Sharing out the kinetic energy in HeH₁₂¹³⁺ as a centred hexagonal antiprism

Nucleus 1 (charge 2) is at (0,0,0); nuclei 2–7 (charge 1) are at height z = 0.48, 0.8 from the z axis, at azimuths 0°, 60°, …, 300°; nuclei 8–13 (charge 1) are at height z = −0.48, 0.8 from the z axis, at azimuths 30°, 90°, …, 330°. They are held fixed. An electron in ℝ³, at distances r₁, …, r₁₃ from them, has H = −½Δ − 2/r₁ − 1/r₂ − … − 1/r₁₃ in atomic units. How well do fragments of fewer than 13 nuclei bound its ground energy E from below?

Bounds are rounded outwards (lower ones down, upper ones up). Gaps, and the percentages of them closed, come from the printed bounds.

The point group D₆d makes the sites within {2–13} equivalent. The distances are
site | to 1 | to 2–13
1 | – | 0.933 (×12)
2 | 0.933 | 0.8 (×2), 1.05 (×2), 1.39 (×2), 1.48 (×2), 1.6, 1.82 (×2)

If H is an average of Hamiltonians with charges on fewer sites, E is at least the average of their ground energies, since H's ground state is a trial state for each of these fragments. If each fragment's weight is shared among its images under D₆d, it's enough to match the total charges 2 on {1} and 12 on {2–13}. Single atoms do best with charge 14 each and the weights 1/7 and 6/7, which gives E ≥ −98. For more sites, a search with linear programs picks weights, and charges in steps of 1. Beyond pairs it skips some sets of sites, favouring the most spread out. Pairs are certified in spheroidal coordinates, larger fragments by Birman–Schwinger.

With nearest-neighbour pairs:
−½Δ − 7/r₁ − 7/r₂ (sites 0.933 apart) ≥ −32.40, weight 2/7
−½Δ − 7/r₂ − 7/r₃ (sites 0.8 apart) ≥ −34.04, weight 5/7
The charges add up: (2/7)(7) = 2 on {1}; (2/7)(7) + (5/7)(14) = 12 on {2–13}. So E ≥ −(2/7)(32.40) − (5/7)(34.04) ≥ −33.58.

With all pairs:
−½Δ − 7/r₁ − 7/r₂ (sites 0.933 apart) ≥ −32.40, weight 2/7
−½Δ − 7/r₂ − 7/r₁₀ (sites 1.82 apart) ≥ −28.36, weight 5/7
The charges add up: (2/7)(7) = 2 on {1}; (2/7)(7) + (5/7)(14) = 12 on {2–13}. So E ≥ −(2/7)(32.40) − (5/7)(28.36) ≥ −29.52.

With triples:
−½Δ − 5/r₁ − 5/r₂ − 5/r₁₀ (sites 0.933, 0.933, 1.82 apart) ≥ −23.50, weight 2/5
−½Δ − 4/r₂ − 4/r₅ − 4/r₉ (sites 1.6, 1.48, 1.48 apart) ≥ −13.76, weight 1/3
−½Δ − 5/r₂ − 5/r₅ − 5/r₉ ≥ −19.49, weight 4/15
The charges add up: (2/5)(5) = 2 on {1}; (2/5)(10) + (1/3)(12) + (4/15)(15) = 12 on {2–13}. So E ≥ −(2/5)(23.50) − (1/3)(13.76) − (4/15)(19.49) ≥ −19.19.

With quadruples:
−½Δ − 3/r₁ − 4/r₂ − 4/r₄ − 4/r₁₁ (sites 0.933, 0.933, 0.933, 1.39, 1.82, 1.48 apart) ≥ −18.33, weight 2/3
−½Δ − 3/r₂ − 3/r₅ − 3/r₉ − 3/r₁₂ (sites 1.6, 1.48, 1.48, 1.48, 1.48, 1.6 apart) ≥ −11.46, weight 1/3
The charges add up: (2/3)(3) = 2 on {1}; (2/3)(12) + (1/3)(12) = 12 on {2–13}. So E ≥ −(2/3)(18.33) − (1/3)(11.46) ≥ −16.04.

All 13 nuclei together, with 18 Sturmian shells each, give −14.5136 ≤ E ≤ −14.5094 in 5.6 s. Gaps are measured from −14.5094.
fragments | site sets tried | lower | gap/(−E) | previous gap closed | added time
atoms | 2 | −98 | 575% | – | –
nearest-neighbour pairs | 2 | −33.58 | 131% | 77% | 0.1 s
all pairs | 7 | −29.52 | 103% | 21% | 0.3 s
triples | 7 | −19.19 | 32% | 69% | 12 s
quadruples | 7 | −16.04 | 11% | 67% | 14 s

By weight, the chosen pairs are 1.57 apart, against 1.27 over all 78 pairs. Searching again without one pair and its equivalents takes −29.52 to −35.31 for {1,2} and −29.90 for {2,10}. The pair bound lets each fragment choose its own state, with these uncertified moments:
state | ⟨−½Δ⟩ | ⟨1/r⟩ at 1 | ⟨1/r⟩ at 2–13
{1,2}, charges 7, 7 | 22.9 | 3.95 | 3.95
{2,10}, charges 7, 7 | 24.5 | – | 3.77
all 13 | 3.0 | 2.41 | 1.06
On average they pay 24.0 of kinetic energy for 53.5 of attraction, where the real state pays 3.0 for 17.5.

The nuclei repel by at least 79.29, so the −33.58 from nearest-neighbour pairs, unlike the atoms' bound, puts this geometry above −2, the energy of He⁺ and 12 distant bare nuclei.